A lower bound worked in full for CH₃SiH₂⁻, (4e, 4o)

The model geometry is Cs, with these bond lengths in Å: Si–C 1.99; C–H1 1.10; C–H2, C–H3 1.10; Si–H4, Si–H5 1.56. Angles: H1–C–Si 115°, H2–C–Si 110°, H4–Si–C 96°. Dihedrals: H1–C–Si–H4 47°, H2–C–Si–H4 168°, H3–C–Si–H4 −74°. H is the Coulomb Hamiltonian of 4 electrons in the 4 natural orbitals of a ¹A′ CASSCF/cc-pVDZ solution, with 11 inner orbitals (9 a′, 2 a″) kept full.

Orbitals (Cs labels; main atomic weights):
1 (a′): σ(Si–H); H4/H5 1s 54%, Si 3p 38%
2 (a″): σ(Si–H); H4/H5 1s 63%, Si 3p 36%
3 (a′): σ*(Si–H); H4/H5 1s 40%, Si 3p 34%
4 (a″): σ*(Si–H); Si 3p 55%, H4/H5 1s 36%

With E_pq = Σ_σ a†_pσ a_qσ, and leaving out the constant energy of the nuclei and inner orbitals, H = Σ h_pq E_pq + ½ Σ (pq|rs)(E_pq E_rs − δ_qr E_ps). The integrals below, rounded to whole millihartrees (mEh), define this finite model, whose lower bounds say nothing about the continuum. Those not related to them by permutation symmetry are zero.
h₁₁ = −1330, h₂₂ = −1258, h₃₃ = −702, h₄₄ = −639, h₁₃ = 21, h₂₄ = −91
(11|11) = 414, (22|22) = 401, (33|33) = 457, (44|44) = 398, (11|22) = 396, (11|33) = 423, (11|44) = 376, (22|33) = 408, (22|44) = 385, (33|44) = 403
(12|12) = 135, (13|13) = 76, (14|14) = 54, (23|23) = 75, (24|24) = 77, (34|34) = 121
(11|13) = −19, (11|24) = 54, (12|14) = 65, (12|23) = −79, (12|34) = −118, (13|22) = −40, (13|24) = −61, (13|33) = −31, (13|44) = −38, (14|23) = −62, (14|34) = −70, (22|24) = 49, (23|34) = 83, (24|33) = 65, (24|44) = 37

Enclose its lowest singlet energy E by a trial state and a certificate short enough to check.

Energy bounds are rounded outwards (lower ones down, upper ones up), and floors on eigenvalues and the certificate's constant are rounded down. Gaps come from the printed energies.

The determinant Φ with occupations |2200⟩ has E₀ = 2h₁₁ + 2h₂₂ + (11|11) + (22|22) + 4(11|22) − 2(12|12) = −3047. These orthogonal functions have its spin:
E₄₂²Φ/2, with coupling to Φ (24|24) = 77, lies −2h₂₂ + 2h₄₄ − (22|22) + (44|44) − 4(11|22) + 4(11|44) + 2(12|12) − 2(14|14) = 1317 above it
E₃₁²Φ/2, with coupling to Φ (13|13) = 76, lies −2h₁₁ + 2h₃₃ − (11|11) + (33|33) − 4(11|22) + 4(22|33) + 2(12|12) − 2(23|23) = 1467 above it
E₃₂E₄₁Φ, with squared norm 4 and coupling to Φ −2(13|24) + 4(14|23) = −126
E₃₂²Φ/2, with coupling to Φ (23|23) = 75
E₄₁²Φ/2, with coupling to Φ (14|14) = 54
On Φ and these, H − E₀ has the lower triangle [0; 77, 1317; 76, 0, 1467; −126, 358, 358, 5734; 75, 121, 135, −12, 1394; 54, 135, 121, −12, 0, 1438]. The coefficients 1, −0.06, −0.05, 0.03, −0.04, −0.03 give E ≤ −3047 − 16.8887/1.0122 ≤ −3063.68. Full CI, which is numerically exact, gives E ≤ −3074.130, so the correlation energy E₀ − E is 27.130 mEh.

On 4 electrons, H is a sum over pairs of K = (h + h′)/3 + v, where h and h′ act on the pair's two electrons and v is their repulsion. A singlet has on average 3 singlet and 3 triplet pairs. Each costs at least K's lowest eigenvalue for its spin (the D condition). The normalized pair 11 has 2×(−1330)/3 + 414 = −472.7, and 12 has (−1330 − 1258)/3 + 396 ± 135. Here are K's blocks, as rounded lower triangles, each with a floor on its eigenvalues that was proved by exact elimination.
Singlet 11, 13, 22, 24, 33, 44: [−472.7; −17.0, −178.3; 135.0, −111.7, −437.7; 91.9, −180.0, 26.4, −170.3; 76.0, −33.9, 75.0, 117.4, −11.0; 54.0, −99.0, 77.0, 9.4, 121.0, −28.0] ≥ −616.2
Singlet 12, 14, 23, 34: [−331.7; 88.7, −226.3; −112.0, −179.0, −170.3; −123.0, −101.0, 117.7, 77.0] ≥ −397.3
Triplet 12, 14, 23, 34: [−601.7; −41.3, −334.3; −46.0, −57.0, −320.3; 1.0, 39.0, 48.3, −165.0] ≥ −618.7
Triplet 13, 24: [−330.3; −56.0, −324.3] ≥ −383.5
So E ≥ −3×616.2 − 3×618.7 = −3704.7, a gap of 2324% of the correlation energy.

Holes give the Q condition. The full shell has the Fock elements F₁₁ = −1330 + 414 + 2×396 − 135 + 2×423 − 76 + 2×376 − 54 = 1209, F₂₂ = −1258 + 401 + 2×396 − 135 + 2×408 − 75 + 2×385 − 77 = 1234, F₃₃ = −702 + 457 + 2×423 − 76 + 2×408 − 75 + 2×403 − 121 = 1951, F₄₄ = −639 + 398 + 2×376 − 54 + 2×385 − 77 + 2×403 − 121 = 1835, F₁₃ = −36 and F₂₄ = 85, and the energy tr(h + F) = 2300. Its 4 holes have −F for h and the same repulsion, and form 3 singlet and 3 triplet pairs.
Singlet 11, 13, 22, 24, 33, 44: [−392.0; −9.9, −554.3; 135.0, −111.7, −421.7; 91.9, −180.0, 29.2, −561.0; 76.0, −26.9, 75.0, 117.4, −843.7; 54.0, −99.0, 77.0, 12.3, 121.0, −825.3] ≥ −989.0
Singlet 12, 14, 23, 34: [−283.3; 90.7, −584.7; −107.0, −179.0, −578.7; −123.0, −96.0, 119.7, −738.0] ≥ −809.7
Triplet 12, 14, 23, 34: [−553.3; −39.3, −692.7; −51.0, −57.0, −728.7; 1.0, 44.0, 46.3, −980.0] ≥ −998.7
Triplet 13, 24: [−706.3; −56.0, −715.0] ≥ −766.9
So E ≥ 2300 − 3×989.0 − 3×998.7 = −3663.1, a gap of 2171%.

Subtracting squares first does better. Let γ_pq = ⟨E_pq⟩ and Γ_pq,rs = Σ_στ ⟨a†_pσ a†_qτ a_sτ a_rσ⟩ = Γ_qp,sr = Γ_rs,pq in a real state, so that ⟨H⟩ = Σ h_pq γ_pq + ½ Σ (pr|qs) Γ_pq,rs. ‖B‖² is ⟨B†B⟩ summed over any spin components, P†_pq = a†_p↑a†_q↓ + a†_q↑a†_p↓ (one term if p = q), and σ_pq = a†_p σ a_q with Pauli's matrices.
s₁ = ‖P†₁₂ + 0.85P†₁₄ − 0.8P†₂₃ − 0.1P†₃₄‖² = 4.745 − 1.7225γ₁₁ − 1.64γ₂₂ − 0.65γ₃₃ − 0.7325γ₄₄ + 1.77γ₁₃ − 1.86γ₂₄ + Γ₁₂,₁₂ + Γ₁₂,₂₁ + 0.7225Γ₁₄,₁₄ + 0.7225Γ₁₄,₄₁ + 0.64Γ₂₃,₂₃ + 0.64Γ₂₃,₃₂ + 0.01Γ₃₄,₃₄ + 0.01Γ₃₄,₄₃ + 1.7Γ₁₂,₁₄ − 1.6Γ₁₂,₂₃ − 1.6Γ₁₂,₃₂ − 0.2Γ₁₂,₃₄ + 1.7Γ₁₂,₄₁ − 0.2Γ₁₂,₄₃ − 1.36Γ₁₄,₂₃ − 1.36Γ₁₄,₃₂ − 0.17Γ₁₄,₃₄ − 0.17Γ₁₄,₄₃ + 0.16Γ₂₃,₃₄ + 0.16Γ₂₃,₄₃
s₂ = ‖P†₂₂ + 0.78P†₁₁ + 0.11P†₃₃ + 0.1P†₄₄‖² = 1.6305 − 0.6084γ₁₁ − γ₂₂ − 0.0121γ₃₃ − 0.01γ₄₄ + 0.3042Γ₁₁,₁₁ + 0.5Γ₂₂,₂₂ + 0.00605Γ₃₃,₃₃ + 0.005Γ₄₄,₄₄ + 0.78Γ₁₁,₂₂ + 0.0858Γ₁₁,₃₃ + 0.078Γ₁₁,₄₄ + 0.11Γ₂₂,₃₃ + 0.1Γ₂₂,₄₄ + 0.011Γ₃₃,₄₄
s₃ = ‖P†₁₂ − 0.88P†₁₄ + 0.33P†₂₃ − 0.08P†₃₄‖² = 3.7794 − 1.7744γ₁₁ − 1.1089γ₂₂ − 0.1153γ₃₃ − 0.7808γ₄₄ − 0.8008γ₁₃ + 1.8128γ₂₄ + Γ₁₂,₁₂ + Γ₁₂,₂₁ + 0.7744Γ₁₄,₁₄ + 0.7744Γ₁₄,₄₁ + 0.1089Γ₂₃,₂₃ + 0.1089Γ₂₃,₃₂ + 0.0064Γ₃₄,₃₄ + 0.0064Γ₃₄,₄₃ − 1.76Γ₁₂,₁₄ + 0.66Γ₁₂,₂₃ + 0.66Γ₁₂,₃₂ − 0.16Γ₁₂,₃₄ − 1.76Γ₁₂,₄₁ − 0.16Γ₁₂,₄₃ − 0.5808Γ₁₄,₂₃ − 0.5808Γ₁₄,₃₂ + 0.1408Γ₁₄,₃₄ + 0.1408Γ₁₄,₄₃ − 0.0528Γ₂₃,₃₄ − 0.0528Γ₂₃,₄₃
s₄ = ‖P†₁₃ − 0.75P†₂₄ − 0.65P†₂₂ − 0.06P†₄₄‖² = 3.5511 − γ₁₁ − 0.985γ₂₂ − γ₃₃ − 0.5661γ₄₄ − 1.065γ₂₄ + Γ₁₃,₁₃ + Γ₁₃,₃₁ + 0.21125Γ₂₂,₂₂ + 0.5625Γ₂₄,₂₄ + 0.5625Γ₂₄,₄₂ + 0.0018Γ₄₄,₄₄ − 1.3Γ₁₃,₂₂ − 1.5Γ₁₃,₂₄ − 1.5Γ₁₃,₄₂ − 0.12Γ₁₃,₄₄ + 0.975Γ₂₂,₂₄ + 0.039Γ₂₂,₄₄ + 0.09Γ₂₄,₄₄
s₅ = ‖P†₂₄ − 0.91P†₁₃ + 0.76P†₁₁ + 0.07P†₃₃‖² = 4.2387 − 1.4057γ₁₁ − γ₂₂ − 0.833γ₃₃ − γ₄₄ + 1.5106γ₁₃ + 0.2888Γ₁₁,₁₁ + 0.8281Γ₁₃,₁₃ + 0.8281Γ₁₃,₃₁ + Γ₂₄,₂₄ + Γ₂₄,₄₂ + 0.00245Γ₃₃,₃₃ − 1.3832Γ₁₁,₁₃ + 1.52Γ₁₁,₂₄ + 0.0532Γ₁₁,₃₃ − 1.82Γ₁₃,₂₄ − 0.1274Γ₁₃,₃₃ − 1.82Γ₁₃,₄₂ + 0.14Γ₂₄,₃₃
s₆ = ‖σ₂₂‖² = 3γ₂₂ − 3Γ₂₂,₂₂
s₇ = ‖σ₁₃ − 0.9σ₂₄ + 0.11σ₄₂ − 0.11σ₃₁‖² = 0.0363γ₁₁ + 0.0363γ₂₂ + 3γ₃₃ + 2.43γ₄₄ − 2.0242Γ₁₃,₁₃ − 1.0121Γ₁₃,₃₁ − 1.6442Γ₂₄,₂₄ − 0.8221Γ₂₄,₄₂ + 0.66Γ₁₁,₃₃ − 0.418Γ₁₂,₃₄ − 0.836Γ₁₂,₄₃ + 3.6484Γ₁₄,₂₃ + 1.8242Γ₁₄,₃₂ + 0.594Γ₂₂,₄₄
s₈ = ‖σ₂₃ − 0.97σ₁₄ − 0.11σ₃₂ + 0.08σ₄₁‖² = 0.0192γ₁₁ + 0.0363γ₂₂ + 3γ₃₃ + 2.8227γ₄₄ − 1.8946Γ₁₄,₁₄ − 0.9473Γ₁₄,₄₁ − 2.0242Γ₂₃,₂₃ − 1.0121Γ₂₃,₃₂ + 0.4656Γ₁₁,₄₄ − 0.7468Γ₁₂,₃₄ − 0.3734Γ₁₂,₄₃ + 3.9152Γ₁₃,₂₄ + 1.9576Γ₁₃,₄₂ + 0.66Γ₂₂,₃₃
s₉ = ‖E₂₄ + 0.08E₄₂ − 0.07E₃₁‖² = 0.0049γ₁₁ + 0.0064γ₂₂ + γ₄₄ + 0.0049Γ₁₃,₃₁ + 1.0064Γ₂₄,₄₂ − 0.14Γ₁₂,₃₄ − 0.0112Γ₁₄,₃₂ + 0.16Γ₂₂,₄₄
s₁₀ = ‖P†₁₃ + 0.59P†₂₄ + 0.42P†₁₁ + 0.01P†₃₃‖² = 2.8727 − 1.1764γ₁₁ − 0.3481γ₂₂ − 1.0001γ₃₃ − 0.3481γ₄₄ − 0.86γ₁₃ + 0.0882Γ₁₁,₁₁ + Γ₁₃,₁₃ + Γ₁₃,₃₁ + 0.3481Γ₂₄,₂₄ + 0.3481Γ₂₄,₄₂ + 0.00005Γ₃₃,₃₃ + 0.84Γ₁₁,₁₃ + 0.4956Γ₁₁,₂₄ + 0.0042Γ₁₁,₃₃ + 1.18Γ₁₃,₂₄ + 0.02Γ₁₃,₃₃ + 1.18Γ₁₃,₄₂ + 0.0118Γ₂₄,₃₃

In ⟨H⟩ − 106s₁ − 171s₂ − 34s₃ − 110s₄ − 74s₅ − 8.6s₆ − 62.9s₇ − 60.6s₈ − 10.9s₉ − 2s₁₀, these coefficients change:
constant: −4.745×106 − 1.6305×171 − 3.7794×34 − 3.5511×110 − 4.2387×74 − 2.8727×2 ≥ −1620.32
γ₁₁: −1330 + 1.7225×106 + 0.6084×171 + 1.7744×34 + 110 + 1.4057×74 − 0.0363×62.9 − 0.0192×60.6 − 0.0049×10.9 + 1.1764×2 ≈ −770.17
γ₂₂: −1258 + 1.64×106 + 171 + 1.1089×34 + 0.985×110 + 74 − 3×8.6 − 0.0363×62.9 − 0.0363×60.6 − 0.0064×10.9 + 0.3481×2 ≈ −722.76
γ₃₃: −702 + 0.65×106 + 0.0121×171 + 0.1153×34 + 110 + 0.833×74 − 3×62.9 − 3×60.6 + 1.0001×2 ≈ −823.97
γ₄₄: −639 + 0.7325×106 + 0.01×171 + 0.7808×34 + 0.5661×110 + 74 − 2.43×62.9 − 2.8227×60.6 − 10.9 + 0.3481×2 ≈ −730.93
γ₁₃: 42 − 1.77×106 + 0.8008×34 − 1.5106×74 + 0.86×2 ≈ −228.46
γ₂₄: −182 + 1.86×106 − 1.8128×34 + 1.065×110 ≈ 70.67
Γ₁₁,₁₁: 207 − 0.3042×171 − 0.2888×74 − 0.0882×2 ≈ 133.43
Γ₁₂,₁₂: 396 − 106 − 34 = 256
Γ₁₂,₂₁: 135 − 106 − 34 = −5
Γ₁₃,₁₃: 423 − 110 − 0.8281×74 + 2.0242×62.9 − 2 ≈ 377.04
Γ₁₃,₃₁: 76 − 110 − 0.8281×74 + 1.0121×62.9 − 0.0049×10.9 − 2 ≈ −33.67
Γ₁₄,₁₄: 376 − 0.7225×106 − 0.7744×34 + 1.8946×60.6 ≈ 387.9
Γ₁₄,₄₁: 54 − 0.7225×106 − 0.7744×34 + 0.9473×60.6 ≈ 8.49
Γ₂₂,₂₂: 200.5 − 0.5×171 − 0.21125×110 + 3×8.6 ≈ 117.56
Γ₂₃,₂₃: 408 − 0.64×106 − 0.1089×34 + 2.0242×60.6 ≈ 459.12
Γ₂₃,₃₂: 75 − 0.64×106 − 0.1089×34 + 1.0121×60.6 ≈ 64.79
Γ₂₄,₂₄: 385 − 0.5625×110 − 74 + 1.6442×62.9 − 0.3481×2 ≈ 351.85
Γ₂₄,₄₂: 77 − 0.5625×110 − 74 + 0.8221×62.9 − 1.0064×10.9 − 0.3481×2 ≈ −18.83
Γ₃₃,₃₃: 228.5 − 0.00605×171 − 0.00245×74 − 0.00005×2 ≈ 227.28
Γ₃₄,₃₄: 403 − 0.01×106 − 0.0064×34 ≈ 401.72
Γ₃₄,₄₃: 121 − 0.01×106 − 0.0064×34 ≈ 119.72
Γ₄₄,₄₄: 199 − 0.005×171 − 0.0018×110 ≈ 197.95
Γ₁₁,₁₃: −38 + 1.3832×74 − 0.84×2 ≈ 62.68
Γ₁₁,₂₂: 135 − 0.78×171 = 1.62
Γ₁₁,₂₄: 130 − 1.52×74 − 0.4956×2 ≈ 16.53
Γ₁₁,₃₃: 76 − 0.0858×171 − 0.0532×74 − 0.66×62.9 − 0.0042×2 ≈ 15.87
Γ₁₁,₄₄: 54 − 0.078×171 − 0.4656×60.6 ≈ 12.45
Γ₁₂,₁₄: 108 − 1.7×106 + 1.76×34 = −12.36
Γ₁₂,₂₃: −158 + 1.6×106 − 0.66×34 = −10.84
Γ₁₂,₃₂: −80 + 1.6×106 − 0.66×34 = 67.16
Γ₁₂,₃₄: −122 + 0.2×106 + 0.16×34 + 0.418×62.9 + 0.7468×60.6 + 0.14×10.9 ≈ −22.29
Γ₁₂,₄₁: 130 − 1.7×106 + 1.76×34 = 9.64
Γ₁₂,₄₃: −124 + 0.2×106 + 0.16×34 + 0.836×62.9 + 0.3734×60.6 ≈ −22.15
Γ₁₃,₂₂: −158 + 1.3×110 = −15
Γ₁₃,₂₄: −236 + 1.5×110 + 1.82×74 − 3.9152×60.6 − 1.18×2 ≈ −175.94
Γ₁₃,₃₃: −62 + 0.1274×74 − 0.02×2 ≈ −52.61
Γ₁₃,₄₂: −124 + 1.5×110 + 1.82×74 − 1.9576×60.6 − 1.18×2 ≈ 54.69
Γ₁₃,₄₄: −140 + 0.12×110 = −126.8
Γ₁₄,₂₃: −236 + 1.36×106 + 0.5808×34 − 3.6484×62.9 ≈ −301.58
Γ₁₄,₃₂: −122 + 1.36×106 + 0.5808×34 − 1.8242×62.9 + 0.0112×10.9 ≈ −72.71
Γ₁₄,₃₄: −76 + 0.17×106 − 0.1408×34 ≈ −62.77
Γ₁₄,₄₃: −140 + 0.17×106 − 0.1408×34 ≈ −126.77
Γ₂₂,₂₄: 98 − 0.975×110 = −9.25
Γ₂₂,₃₃: 75 − 0.11×171 − 0.66×60.6 ≈ 16.19
Γ₂₂,₄₄: 77 − 0.1×171 − 0.039×110 − 0.594×62.9 − 0.16×10.9 ≈ 16.5
Γ₂₃,₃₄: 166 − 0.16×106 + 0.0528×34 ≈ 150.84
Γ₂₃,₄₃: 130 − 0.16×106 + 0.0528×34 ≈ 114.84
Γ₂₄,₃₃: 166 − 0.14×74 − 0.0118×2 ≈ 155.62
Γ₂₄,₄₄: 74 − 0.09×110 = 64.1
Γ₃₃,₄₄: 121 − 0.011×171 ≈ 119.12
Sharing each, unrounded, among its equal moments gives new integrals, and a new K.
Singlet 11, 13, 22, 24, 33, 44: [−246.58; −9.53, −188.01; 1.62, −10.61, −246.72; 11.69, −60.63, 10.12, −151.55; 15.87, −91.05, 16.19, 110.04, −94.74; 12.45, −89.66, 16.50, 61.98, 119.12, −91.39] ≥ −248.70
Singlet 12, 14, 23, 34: [−246.65; 10.42, −103.98; −9.92, −187.15, 8.34; −22.22, −132.84, 144.61, 3.14] ≥ −248.73
Triplet 12, 14, 23, 34: [−236.65; 0.78, −120.96; −0.92, −114.43, −121.24; −0.07, −6.08, 6.22, −236.30] ≥ −236.68
Triplet 13, 24: [−120.67; −115.32, −113.89] ≥ −232.65
So E ≥ −1620.32 − 3×248.73 − 3×236.68 = −3076.55, a gap of 8.9%, and with the short trial state −3076.55 ≤ E ≤ −3063.68.

What each square buys, with the weights optimized afresh each time:
square | E ≥ with those up to it | E ≥ with all but it
s₁ | −3397 | −3338
s₂ | −3198.0 | −3337
s₃ | −3182.6 | −3138.0
s₄ | −3156.9 | −3143.5
s₅ | −3136.1 | −3122.9
s₆ | −3114.8 | −3113.5
s₇ | −3100.2 | −3106.9
s₈ | −3076.4 | −3100.2
s₉ | −3076.1 | −3076.3
s₁₀ | −3075.9 | −3076.1

A semidefinite program over all squares of aa, a†a† and a†a (DQG) certifies −3074.500 (a gap of 1.4%, in 0.03 s). Adding T1 and T2′, the sums of two squares of cubic operators whose three-electron terms cancel, gives −3074.131 (exact but for rounding).